Young-diagram inequalities for the SU(3) chain of edge-sharing pentagons

For each n ∈ ℤ, the sites aₙ, bₙ and cₙ have three states (colours), P swaps two sites, and

H = Σₙ [2 [P(aₙ, bₙ₊₁) + P(bₙ, cₙ) + P(cₙ, aₙ₊₁)] + P(aₙ, bₙ)].

Bound the ground-state energy per cell, e, in exact rationals.

Bounds and percentage ranges are rounded outwards (lower ends down, upper ends up). The gap and percentages come from the printed bounds.

Averaged over n, let x = ⟨P(aₙ, bₙ₊₁)⟩, y = ⟨P(bₙ, cₙ) + P(cₙ, aₙ₊₁)⟩/2 and z = ⟨P(aₙ, bₙ)⟩, so that e = 2x + 4y + z. A block here is two groups of sites, with one coupling inside each and one between them. The sum P(A) of all swaps in a group equals Σ(column − row) over the boxes of its Young diagram, which has at most three rows and is written by row lengths. The swaps across are P(A; B) = P(A ∪ B) − P(A) − P(B), and α⊗β → γ gives the diagrams of A, B and A ∪ B. A block's lowest level, averaged over its images under the lattice's symmetries, is a linear inequality on the means, and a linear program combines these.

Single bonds give x ≥ −1, y ≥ −1 and z ≥ −1, so e ≥ −2 − 4 − 1 = −7. Such blocks of three gain nothing in x, y and z alone.

Blocks of four sites:
- P(a₁, a₂, c₂; b₂) is least for [21]⊗[1] → [211], at −2 − 0 = −2, so x + y + z ≥ −2 (the last optimum had −3).
Then e = x + (x + y + z) + 3y ≥ −1 − 2 − 3 = −6. An optimal point is x = −1, y = −1, z = 0. Such blocks of five or six gain nothing in x, y and z alone.

Bring in the uncoupled p = ⟨P(bₙ, aₙ₊₁)⟩, which must cancel in the end:
- P(a₁, a₂, c₂, a₃; b₂) is least for [22]⊗[1] → [221], at −2 − 0 = −2, tied with [31]⊗[1] → [311], so x + y + z + p ≥ −2.
- 2P(b₁, a₂; c₁) − P(b₁, a₂) is least for [11]⊗[1] → [111], at 2(−3 + 1) − (−1) = −3, tied with [2]⊗[1] → [21], so 4y − p ≥ −3.
Then e = x + (1/4)(x + y + z) + (3/4)(x + y + z + p) + (3/4)(4y − p) ≥ −1 − 1/2 − 3/2 − 9/4 = −21/4 = −5.25. An optimal point is x = −1, y = −3/4, z = −1/4, p = 0.

Bring in the uncoupled q = ⟨P(aₙ, cₙ₊₁) + P(cₙ, bₙ₊₂)⟩/2, which must cancel in the end:
- P(c₁, b₂, b₃, c₃; a₂) is least for [22]⊗[1] → [221], at −2 − 0 = −2, tied with [31]⊗[1] → [311], so x + y + z + q ≥ −2.
- 2P(a₁, c₂; b₂) − P(a₁, c₂) is least for [11]⊗[1] → [111], at 2(−3 + 1) − (−1) = −3, tied with [2]⊗[1] → [21], so 2x + 2y − q ≥ −3.
Then e = (1/2)(x + y + z + p) + (1/2)(x + y + z + q) + (1/2)(2x + 2y − q) + (1/2)(4y − p) ≥ −1 − 1 − 3/2 − 3/2 = −5. An optimal point is x = −3/4, y = −3/4, z = −1/2, p = 0, q = 0.

All two-group blocks of up to six among nine consecutive sites (ordered a₁, b₁, c₁, a₂, …), with 16 unknowns, give e ≥ −4.9208 from 12 inequalities, a separate certificate that is not printed. The uncoupled p and q were picked with hindsight, by trying subsets of the means in this program's certificate.

From above, take products of antisymmetrized blocks. A swap is −1 inside one, and between blocks its mean is the chance of equal colours. Periods of 1, 2, 3 and 4 cells were searched.
- Single sites, repeated every cell: give colour 1 to a₁, colour 2 to b₁ and colour 3 to c₁. Then x = 0, y = 0 and z = 0, so e ≤ 0.
- Pairs, repeated every cell: antisymmetrize b₁c₁ in colours {1, 2}; give colour 3 to a₁. Then x = 0, y = (−1 + 0)/2 = −1/2 and z = 0, so e ≤ −2.
- Up to three sites, repeated every cell: antisymmetrize b₁c₁a₂ in a singlet. Then x = 1/3, y = −1 and z = 1/3, so e ≤ −3.

Numerically, weighted clusters of 9 sites certify e ≥ −4.500 (0.6 s for the best cluster tried), and a matrix-product state of bond dimension 32 certifies e ≤ −3.994 (5 s). The gap between the rational bounds −4.9208 (from all two-group blocks) and −3 is 1.92, about 30% of the best upper bound's depth below the infinite-temperature energy of 7/3. By the numerical bounds, the rational lower bound's own error is 21 to 49% of that gap.

The matrix-product state has x = −0.506, y = −0.730, z = −0.060, p = −0.086 and q = 0.171 (uncertified).

With coupling J on the z bonds, e = 2x + 4y + Jz. Leaving out the uncoupled pairs, the inequalities above give:

J | optimal x, y, z | e ≥
0 to 2 | −1, −1, 0 | −6
2 to 8 | 0, −1, −1 | −4 − J